Bounds on the charge gap of the undecapentaenyl radical in the Hubbard model

The molecule is C₁₁H₁₃, with the SMILES [CH2]C=CC=CC=CC=CC=C. Its 11 carbons, numbered in that order, have one π orbital each, and the 10 bonds are 1–2–…–11. The Hamiltonian is H = −t Σ hᵢⱼ + U Σ nᵢ↑nᵢ↓, where hᵢⱼ = Σσ (c†ᵢσ cⱼσ + h.c.) hops along a bond. Here t = 1 and U = 1.5, so energies are in units of t.

E(N) is the lowest energy of this finite lattice model with N π electrons and any spin. We bound Δ = E(12) + E(10) − 2E(11), the model's ionization energy less its electron affinity.

Bounds are rounded outwards (lower ones down, upper ones up). Differences and percentages come from the printed numbers.

The Hückel levels are ±1.932, ±1.732, ±1.414, ±1, ±0.518 and 0, so 11 free electrons leave an open shell, with one in the orbital at 0. Atom by atom, the frontier orbital is (0.41, 0, −0.41, 0, 0.41, 0, −0.41, 0, 0.41, 0, −0.41) at 0. The graph is bipartite, so particle–hole symmetry gives E(12) = E(10) + 1.5.

energy | N = 10 | N = 11 | N = 12 | second difference
free electrons | −13.192 | −13.192 | −13.192 | 0.000
least interaction energy | 0 | 0 | 1.5 | 1.5
best determinant found (upper bounds) | −9.765 | −9.183 | −8.265 | 0.336
Lanczos vector (upper bounds) | −10.225 | −9.629 | −8.725 | 0.308

The Lanczos vectors have spins 0, 1/2 and 0. To prove Δ > 0, lower bounds on E(10) and E(12) must add up to more than 2×(−9.629) = −19.258. For each N we minimize ⟨H⟩ over moments for which ⟨A†B⟩ is a positive semidefinite matrix and ⟨A†(Σnᵢ − N)⟩ = 0, averaging over the symmetry (1↔11, 2↔10, 3↔9, 4↔8, 5↔7), and verify the dual solution in interval arithmetic. For N = 11 every multiplet has a member with total Sᶻ = ½, so that is fixed too. Rung 0 draws A and B from 1, cᵢσ, nᵢ, nᵢ↑nᵢ↓, cᵢ↑cᵢ↓ and the spins Sᵢ, and each later rung adds a family, all together with adjoints, spin-rotated images and i ↔ j.

rung | added | most moments | seconds | E(10) ≥ | E(11) ≥ | E(12) ≥ | Δ ≥ | Δ ≤
0 | – | 247 | 0.5 | −13.192 | −13.192 | −11.692 | −5.626 | 7.434
1 | nᵢ↓cᵢ↑ on the 11 atoms | 332 | 0.6 | −10.599 | −9.964 | −9.099 | −0.440 | 0.978
2 | Sᶻᵢcⱼ↑ + S⁻ᵢcⱼ↓ on the 10 bonds | 612 | 2.0 | −10.408 | −9.785 | −8.908 | −0.058 | 0.620
3 | Sᶻᵢcₖ↑ + S⁻ᵢcₖ↓ on the 9 pairs i, k two bonds apart | 1008 | 4.4 | −10.329 | −9.731 | −8.829 | 0.100 | 0.512
4 | c†ᵢσ cⱼσ′ and cᵢσ cⱼσ′ on the 10 bonds | 1385 | 8.1 | −10.326 | −9.722 | −8.826 | 0.106 | 0.494
5 | nᵢcⱼ↑ on the 10 bonds | 1918 | 24 | −10.311 | −9.712 | −8.811 | 0.136 | 0.474
6 | c†ⱼ↓cᵢ↑cᵢ↓ on the 10 bonds | 2595 | 46 | −10.273 | −9.678 | −8.773 | 0.212 | 0.406

Rung 3 is the first to prove Δ > 0. By the last, 11 electrons are favoured over both 10 and 12 for every chemical potential between −9.629 + 10.273 = 0.644 and −8.773 + 9.629 = 0.856. The last brackets on the three energies are 0.048, 0.049 and 0.048 wide, which makes that on Δ 0.194 wide, or 63% of the trial states' |Δ|.

Rung 6 gives these bounds when it is told less about the sector.

rung 6 with | E(10) ≥ | E(11) ≥ | E(12) ≥ | Δ ≥ | Δ ≤
no condition on Sᶻ | −10.273 | −9.711 | −8.773 | 0.212 | 0.472
only ⟨Σnᵢ⟩ = N | −10.273 | −9.711 | −8.773 | 0.212 | 0.472

These are some of the last rung's uncertified moments, with the symmetry-averaged trial states' in brackets.

moment | N = 10 | N = 11 | N = 12
⟨n₁⟩ | 0.895 (0.894) | 1.000 (1.000) | 1.105 (1.106)
⟨n₂⟩ | 0.959 (0.963) | 1.000 (1.000) | 1.041 (1.037)
⟨n₃⟩ | 0.870 (0.866) | 1.000 (1.000) | 1.130 (1.134)
⟨n₄⟩ | 0.943 (0.950) | 1.000 (1.000) | 1.057 (1.050)
⟨n₅⟩ | 0.863 (0.853) | 1.000 (1.000) | 1.137 (1.147)
⟨n₆⟩ | 0.940 (0.946) | 1.000 (1.000) | 1.060 (1.054)
Σ⟨nᵢ↑nᵢ↓⟩ | 1.609 (1.672) | 1.972 (2.033) | 2.609 (2.672)

For other values of U rung 6 gives:

U | E(10) | E(11) | E(12) | Δ ≥ | trial Δ | Δ ≤
1 | [−11.132, −11.111] | [−10.726, −10.703] | [−10.132, −10.111] | 0.142 | 0.184 | 0.230
2 | [−9.521, −9.437] | [−8.752, −8.670] | [−7.521, −7.437] | 0.298 | 0.466 | 0.630
4 | [−7.360, −7.130] | [−6.060, −5.897] | [−3.360, −3.130] | 1.074 | 1.534 | 1.860
8 | [−5.255, −4.943] | [−3.510, −3.369] | [2.745, 3.057] | 4.228 | 4.852 | 5.134
16 | [−3.714, −3.511] | [−1.837, −1.756] | [12.286, 12.489] | 12.084 | 12.490 | 12.652